Proving Temple's hypothesis for ¹A₁, ³B₂ and ¹B₂ in C₃¹⁶⁺ (isosceles triangle with apex angle 90°, R = 0.3 bohr)

Two electrons move in the continuum around fixed nuclei: C(1) and C(3) are each a distance R from C(2), at an angle of 90°, where R = 0.3. In atomic units Ĥ = h₁ + h₂ + 1/r₁₂, with h = −∇²/2 − 6/r_C(1) − 6/r_C(2) − 6/r_C(3). Energies omit the nuclear repulsion, 2·36/0.3 + 36/0.4243 ≈ 324.85. The point group is C2v, with C(1) at (0, 0.21, −0.07), C(2) at (0, 0, 0.14) and C(3) at (0, −0.21, −0.07). In each of the sectors ¹A₁ (totally symmetric), ³B₂ (transforming like y) and ¹B₂, the levels are E₀ ≤ E₁ ≤ …, with each multiplet counted once. How much repulsion must a bound on E₁ keep for Temple's inequality to bound E₀?

Bounds are rounded outwards (lower ones and ρ down, upper ones up). Gaps and widths come from the printed numbers, and the gaps are rounded up.

For a normalized ψ of K symmetrized correlated Gaussians, λ = ⟨Ĥ⟩ is an upper bound and r = (Ĥ − λ)ψ is the residual. If λ < ρ ≤ E₁, then (Ĥ − E₀)(Ĥ − ρ) ≥ 0, which gives Temple's E₀ ≥ λ − ‖r‖²/(ρ − λ). Even with half its kinetic energy, h is certified to stay above −82. So with T the electrons' kinetic energy and any s > 0, Ĥ + c ≥ (T + s)/2 for c = 164 + s/2. Dividing the product by Ĥ + c discounts the residual's short wavelengths, and gives the weighted bound E₀ ≥ λ − μ(ρ + c)/(ρ − λ) for a certified μ ≥ 2⟨r|(T + s)⁻¹|r⟩. Both norms are rounded up far enough to cover the rounding of λ.

The states of h below −8.3 are counted by the eigenvalues above 1 of its Birman–Schwinger kernel. Expanding that in 1950 Sturmians, with a bound on the rest, shows that eigenvalue number 30 is at most 0.961, so there are only 29: 12×a₁ + 7×b₂ + 7×b₁ + 3×a₂. Gaussian orbitals |i⟩ approximate those, and 4×a₁ + 2×b₂ + a₂ + 2×b₁ more, marked °, allow for correlation. Bounds on their residuals prove h ≥ Σ eᵢ|i⟩⟨i| − 8.3(1 − P), where P projects on all 38. These are the main ones used below, with their radius about the centre of charge, their mean inverse distance from each kind of centre (which shows where they sit) and their e:

orbital | √⟨r²⟩ | ⟨1/r_C(1)⟩ | ⟨1/r_C(2)⟩ | e
1a₁ | 0.240 | 4.30 | 5.75 | −61.783
1b₂ | 0.330 | 4.82 | 3.17 | −42.802
2a₁ | 0.350 | 3.38 | 4.72 | −36.459
3a₁ | 0.59 | 2.10 | 2.52 | −24.031
2b₂ | 0.61 | 2.12 | 2.15 | −19.104
3b₂ | 0.77 | 1.86 | 1.60 | −17.434
6a₁ | 0.81 | 1.56 | 1.84 | −16.150
4b₂ | 1.2 | 1.19 | 1.20 | −10.548
12a₁ | 1.5 | 0.93 | 1.04 | −9.283
8b₂° | 0.69 | 3.47 | 3.37 | −2.835
16a₁° | 0.66 | 2.98 | 6.64 | 0.123

Without repulsion a configuration has its bare energy, the sum of its e. A state with an electron outside P is only known to lie above −61.783 − 8.3 = −70.083, a ceiling on every bound from these orbitals. Bazley's projection restores part of the repulsion: by Cauchy–Schwarz, 1/r₁₂ is at least the operator that is (Q r₁₂ Q)⁻¹ on a set Q of configurations and 0 elsewhere, so that replacement lowers every level. A bound is set either by an eigenvalue of the matrix inside Q or by something left outside. Q starts from the lowest two configurations. Each later step adds the lowest one outside if that holds the bound down, and otherwise the one that gains most at that step. The first few give a certificate: with their bare energies D on a diagonal and a rounded matrix M ≥ Q r₁₂ Q, completing squares in D + M⁻¹ − x leaves as many negative ones as there are eigenvalues below x. That is done with the exact M⁻¹ and shown rounded, without terms under 0.0005, and rounding M and x can leave it a little below the table's row for the same configurations. The conclusions use each table's last row, and not these short certificates. Each table also shows how far below λ the two bounds on E₀ fall with that ρ, rounded up.

¹A₁ has 16·17/2 (a₁⊗a₁) + 9·10/2 (b₂⊗b₂) + 9·10/2 (b₁⊗b₁) + 4·5/2 (a₂⊗a₂) = 236 configurations. With K = 256 (77 s), λ = −119.4035899, ‖r‖² = 10.5, s = 20, c = 174 and μ = 2.26×10⁻⁵.

added to Q | its bare energy | ρ set by | ρ | ρ − λ | Temple gap | weighted gap
nothing |  | 1a₁ 2a₁ | −98.25 | 21.1535899 | 0.497 | 0.0000810
(1a₁)² | −61.783 − 61.783 = −123.566 | 1a₁ 2a₁ | −98.25 | 21.1535899 | 0.497 | 0.0000810
1a₁ 2a₁ | −61.783 − 36.459 = −98.242 | Q's matrix | −95.30 | 24.1035899 | 0.436 | 0.0000738
1a₁ 6a₁ | −61.783 − 16.150 = −77.933 | Q's matrix | −95.21 | 24.1935899 | 0.434 | 0.0000737
1a₁ 16a₁° | −61.783 + 0.123 = −61.660 | Q's matrix | −95.13 | 24.2735899 | 0.433 | 0.0000735
1a₁ 12a₁ | −61.783 − 9.283 = −71.066 | Q's matrix | −95.07 | 24.3335899 | 0.432 | 0.0000734
(1b₂)² | −42.802 − 42.802 = −85.604 | Q's matrix | −95.03 | 24.3735899 | 0.431 | 0.0000733
all 236 |  | Q's matrix | −94.67 | 24.7335899 | 0.425 | 0.0000725

Dropping the repulsion already gives ρ > λ. For the first three, with x = −95.223:

rows of M | rows of M⁻¹, to four decimals | diagonal of D + M⁻¹ − x
0.310  −0.029  −0.004 | 3.2533  0.2871  0.0480 | −25.0897
−0.029  0.343  −0.086 | 0.2871  3.0230  0.3322 | 0.0040
−0.004  −0.086  0.786 | 0.0480  0.3322  1.3089 | 18.5989

The quadratic form is about −25.090(v₁ − 0.011v₂ − 0.002v₃)² + 18.599(v₃ + 0.018v₂)² + 0.0014v₂². Outside Q nothing is below 1a₁ 3a₁ at −85.814, so E₁ ≥ −95.223, against the table's −95.21.

³B₂ has 16·9 (a₁⊗b₂) + 9·4 (b₁⊗a₂) = 180 configurations. With K = 256 (81 s), λ = −101.982066, ‖r‖² = 9.59, s = 50, c = 189 and μ = 2.59×10⁻⁵.

added to Q | its bare energy | ρ set by | ρ | ρ − λ | Temple gap | weighted gap
nothing |  | 1a₁ 2b₂ | −80.89 | 21.092066 | 0.455 | 0.000133
1a₁ 1b₂ | −61.783 − 42.802 = −104.585 | 1a₁ 2b₂ | −80.89 | 21.092066 | 0.455 | 0.000133
1a₁ 2b₂ | −61.783 − 19.104 = −80.887 | 1b₂ 2a₁ | −79.27 | 22.712066 | 0.423 | 0.000126
1b₂ 2a₁ | −42.802 − 36.459 = −79.261 | Q's matrix | −79.24 | 22.742066 | 0.422 | 0.000126
1a₁ 4b₂ | −61.783 − 10.548 = −72.331 | 1a₁ 3b₂ | −79.22 | 22.762066 | 0.422 | 0.000125
1a₁ 3b₂ | −61.783 − 17.434 = −79.217 | Q's matrix | −79.19 | 22.792066 | 0.421 | 0.000125
1a₁ 8b₂° | −61.783 − 2.835 = −64.618 | Q's matrix | −79.14 | 22.842066 | 0.420 | 0.000125
all 180 |  | Q's matrix | −79.05 | 22.932066 | 0.419 | 0.000125

Dropping the repulsion already gives ρ > λ. For the first three, with x = −79.241:

rows of M | rows of M⁻¹, to four decimals | diagonal of D + M⁻¹ − x
0.442  −0.020  −0.030 | 2.2758  0.0770  0.1461 | −23.0682
−0.020  0.608  −0.009 | 0.0770  1.6478  0.0363 | 0.0018
−0.030  −0.009  0.472 | 0.1461  0.0363  2.1286 | 2.1086

The quadratic form is about −23.068(v₁ − 0.003v₂ − 0.006v₃)² + 2.110(v₃ + 0.017v₂)² + 0.0014v₂². Outside Q nothing is below 1a₁ 3b₂ at −79.217, so E₁ ≥ −79.241, against the table's −79.24.

¹B₂ has 16·9 (a₁⊗b₂) + 9·4 (b₁⊗a₂) = 180 configurations. With K = 256 (80 s), λ = −100.455538, ‖r‖² = 11.8, s = 50, c = 189 and μ = 3.43×10⁻⁵.

added to Q | its bare energy | ρ set by | ρ | ρ − λ | Temple gap | weighted gap
nothing |  | 1a₁ 2b₂ | −80.89 | 19.565538 | 0.604 | 0.000190
1a₁ 1b₂ | −61.783 − 42.802 = −104.585 | 1a₁ 2b₂ | −80.89 | 19.565538 | 0.604 | 0.000190
1a₁ 2b₂ | −61.783 − 19.104 = −80.887 | 1b₂ 2a₁ | −79.27 | 21.185538 | 0.557 | 0.000178
1b₂ 2a₁ | −42.802 − 36.459 = −79.261 | Q's matrix | −79.23 | 21.225538 | 0.556 | 0.000178
1a₁ 4b₂ | −61.783 − 10.548 = −72.331 | 1a₁ 3b₂ | −79.22 | 21.235538 | 0.556 | 0.000178
1a₁ 3b₂ | −61.783 − 17.434 = −79.217 | Q's matrix | −79.18 | 21.275538 | 0.555 | 0.000178
1a₁ 8b₂° | −61.783 − 2.835 = −64.618 | Q's matrix | −79.11 | 21.345538 | 0.553 | 0.000177
all 180 |  | Q's matrix | −79.03 | 21.425538 | 0.551 | 0.000177

Dropping the repulsion already gives ρ > λ. For the first three, with x = −79.225:

rows of M | rows of M⁻¹, to four decimals | diagonal of D + M⁻¹ − x
0.315  −0.016  −0.044 | 3.2312  0.1264  0.3590 | −22.1288
−0.016  0.602  −0.068 | 0.1264  1.6970  0.2880 | 0.0350
−0.044  −0.068  0.420 | 0.3590  0.2880  2.4652 | 2.4292

The quadratic form is about −22.129(v₁ − 0.006v₂ − 0.016v₃)² + 2.435(v₃ + 0.119v₂)² + 0.0012v₂². Outside Q nothing is below 1a₁ 3b₂ at −79.217, so E₁ ≥ −79.225.

Below, E₀ is enclosed by λ and the smallest gap. Separate Ritz calculations bound E₁ from above. The width of E₀'s enclosure is given relative to the ionization energy (the ion's ground energy, from a separate trial function, less this level's upper bound: −61.759 + 119.403 = 57.644 for ¹A₁, −61.759 + 101.982 = 40.223 for ³B₂, −61.759 + 100.455 = 38.696 for ¹B₂).

sector | leading configurations of E₀ → E₁ (uncertified) | E₀ | width | E₁ | E₁ − E₀
¹A₁ | (1a₁)² (over 99%) → 1a₁ 2a₁ (99%) | [−119.4036624, −119.4035899] | 0.00013% | [−94.67, −94.324] | [24.733, 25.080]
³B₂ | 1a₁ 1b₂ (over 99%) → 1a₁ 2b₂ (99%) | [−101.982191, −101.982066] | 0.00031% | [−79.05, −78.945] | [22.932, 23.038]
¹B₂ | 1a₁ 1b₂ (over 99%) → 1a₁ 2b₂ (95%) | [−100.455715, −100.455538] | 0.00046% | [−79.03, −78.904] | [21.425, 21.552]

The second Ritz value of ψ's Gaussians, −94.294 in ¹A₁, −78.176 in ³B₂ and −78.016 in ¹B₂, is above E₁ and would be a false ρ. The lowest triplet is ³B₂, as the same methods give ³A₁ ≥ −95.671, ³B₁ ≥ −88.743 and ³A₂ ≥ −77.760.